The total spin of the ground state of a Heisenberg magnet on a square

Site i has spin sᵢ and spin vector Sᵢ (ħ = 1). How large can the total spin of a ground state be, and how much does a larger spin cost?
  (a) H = S₁·S₂ + 4S₁·S₄ + S₂·S₃ + S₃·S₄, with all spins 5/2
  (b) H = 2S₁·S₂ + 2S₁·S₄ + S₂·S₃ + S₃·S₄, with all spins 1
  (c) H = S₁·S₂ + S₁·S₄ + S₂·S₃ + S₃·S₄, with all spins 5/2

(a) First take the state with
  S₁ + S₃ (spin 5) and S₂ + S₄ (spin 5) coupled to spin 0, with scalar product −30
In a group of sites at its largest spin p, Sᵢ acts as sᵢ/p times the group's spin, and an inner bond gives sᵢsⱼ. This gives ⟨H⟩ = −15/2 + 4·(−15/2) − 15/2 − 15/2 = −105/2 = −52.5.

If the spins of two groups of sites add up to p ≥ q, the scalar product of their spin vectors is at least −q(p + 1). Two groups of sites whose spins add up to p and q have, at total spin S, a scalar product of at least [S(S+1) − p(p+1) − q(q+1)]/2. When a block's field μ equals one of its allowed values of S, S(S+1)/2 − μS is least there. A multiplet of spin 3 or more has a member with Σᵢ Sᵢᶻ ≥ 3. On it, write H as the sum of the left sides in
  3S₁·S₄ ≥ −3·(5/2)·(7/2) = −105/4
  (S₁ + S₃)·(S₂ + S₄) − 3(S₁ + S₂ + S₃ + S₄)ᶻ ≥ (12 − 2·30)/2 − 9 = −33
  3Σᵢ Sᵢᶻ ≥ 9
The shared terms add up: 3 + 1 = 4 for S₁·S₄; −1·3 + 3 = 0 for S₁ᶻ, S₃ᶻ, S₂ᶻ, S₄ᶻ. So its energy is at least −201/4 = −50.25.

Every ground state therefore has spin at most 2, and reaching spin 3 costs at least −201/4 + 105/2 = 9/4 = 2.25. Numerically (uncertified) the two energies are −53.534 and −45.937, so that is 30% of the true cost.

(b) First take the state with
  S₁ + S₃ (spin 2) and S₂ + S₄ (spin 2) coupled to spin 0, with scalar product −6
This gives ⟨H⟩ = 2·(−3/2) + 2·(−3/2) − 3/2 − 3/2 = −9.

A multiplet of spin 1 or more has a member with Σᵢ Sᵢᶻ ≥ 1. On it, write H as the sum of the left sides in
  S₁·(S₂ + S₄) ≥ −1·3 = −3
  (S₁ + S₃)·(S₂ + S₄) − (S₁ + S₂ + S₃ + S₄)ᶻ ≥ (2 − 2·6)/2 − 1 = −6
  Σᵢ Sᵢᶻ ≥ 1
Here 1 + 1 = 2 for S₁·S₂, S₁·S₄; −1 + 1 = 0 for S₁ᶻ, S₃ᶻ, S₂ᶻ, S₄ᶻ. So its energy is at least −8.

Every ground state therefore has spin 0, and reaching spin 1 costs at least −8 + 9 = 1. Numerically the two energies are −9.000 and −7.732, so that is 79% of the true cost.

(c) First take the state with
  S₂ + S₄ (spin 5) and S₁ + S₃ (spin 5) coupled to spin 0, with scalar product −30
This gives ⟨H⟩ = −15/2 − 15/2 − 15/2 − 15/2 = −30.

A multiplet of spin 1 or more has a member with Σᵢ Sᵢᶻ ≥ 1. On it, write H as the sum of the left sides in
  (S₁ + S₃)·(S₂ + S₄) − (S₁ + S₂ + S₃ + S₄)ᶻ ≥ (2 − 2·30)/2 − 1 = −30
  Σᵢ Sᵢᶻ ≥ 1
Here −1 + 1 = 0 for S₁ᶻ, S₃ᶻ, S₂ᶻ, S₄ᶻ. So its energy is at least −29.

Every ground state therefore has spin 0, and reaching spin 1 costs at least −29 + 30 = 1. Numerically the two energies are −30.000 and −29.000, so that is all of the true cost.